One proton and two neutrons in the 0p3/2 shell with a delta force: bounds on the lowest T = 1/2 level

One proton and two neutrons occupy one j = 3/2 orbit, a finite basis of 8 states, as in the simplest model of ⁷Li on a ⁴He core. In MeV,
H = −2 n₀ − 2.4 n₁ − 0.4 n₂ − 2.4 n₃,
where n_J counts the pairs of angular momentum J = 0, …, 3 (isospin 1 for even J, 0 for odd). The pair energies are those of an attractive contact force whose spin-triplet strength is 2 times its singlet strength, scaled and rounded. Bound E, the lowest of the four levels with isospin T = 1/2 and any total spin I.

After allowing for any numerical error, bounds are rounded outwards (lower ones down, upper ones up). The percentage comes from the printed numbers.

⟨H⟩ depends only on the mean n_J ≥ 0, so minimizing it under any conditions that every state obeys bounds E from below. There are 3·2/2 = 3 pairs, so E ≥ 3·(−2.4) = −7.2. Written as a sum over pairs, T² fixes Y = n₀ + n₂ at T(T + 1)/2 + 3·3·1/8 = 3/2. These sum rules give −6.600, at n₀ = 3/2 and n₁ = 3/2.

The square of the rank-k multipole operator (k = 1, …, 3) can't be negative. Recoupled into pairs, it is G_k = 3 + 2 Σ R_k(J) n_J ≥ 0, with R_k(J) = −4(−1)^J{3/2 3/2 J; 3/2 3/2 k} (a 6j symbol). The isovector one (k ≥ 1) is G′_k = 9 + 2 (Σ_(J even) − 3 Σ_(J odd)) R_k(J) n_J ≥ 0. The SO(5) quasi-spin Casimir gives n₀ = [(3 − v)(11 − v)/4 + t(t + 1) − 3/4]/4 at seniority v and reduced isospin t. State counting allows (v, t) = (1, 1/2) and (3, 1/2), with n₀ = 5/4 and 0, so n₀ ≤ 5/4.

Of these 7 inequalities the minimum violates two. Each step imposes the violated one that raises the bound most.
1. Imposing n₀ ≤ 5/4 gives E ≥ −6.2000, at n₀ = 5/4, n₁ = 3/2 and n₂ = 1/4. In its place, G₁ (which was −2.2) would give no gain.
2. G₁ = 3 − (30 n₀ + 22 n₁ + 6 n₂ − 18 n₃)/15 is −1.8 there. Imposing G₁ ≥ 0 gains nothing, but moves the minimum to n₀ = 5/4, n₁ = 33/40, n₂ = 1/4 and n₃ = 27/40.
Now all 7 hold. The linear program's multipliers give a certificate, in which no term after the first is negative in this sector. Using Σ n_J = 3,
H = −6.2 + 1.6 (5/4 − n₀) + 2 (Y − 3/2) ≥ −6.2.
Leaving out one group at a time, the linear program falls to −6.600 without seniority, and can spare the G′_k, the even-rank G_k or the odd-rank G_k.

Trial states in this sector bound E from above. The best T = 1/2 vector in 5 determinants (2 ms), with n_J ≈ 1.25, 0.45, 0.25, 1.05, gives E ≤ −6.1999. (The state of seniority 1 does as well, to three decimals.) Before rounding, the best vector is within 10⁻⁶ MeV of the linear program (<1 ms), so −6.2000 ≤ E ≤ −6.1999 MeV. The sum rules alone fell short by 25% of the 1.5999 MeV of binding below −4.6000, the mean energy of all T = 1/2 states.

At fixed I, Σ J(J + 1) n_J is fixed too, and each spin gets its own lower bound and upper bound.
I | levels | linear program | E ≤
1/2 | 1 | −4.20 | −4.19
3/2 | 1 | −6.20 | −6.19
5/2 | 1 | −4.20 | −4.19
7/2 | 1 | −4.20 | −4.19
The lowest T = 1/2 level lies at or below −6.19. Run on all 4 possible spins, the linear program proves that it has I = 3/2, the least bound among the rest being −4.20 at I = 1/2.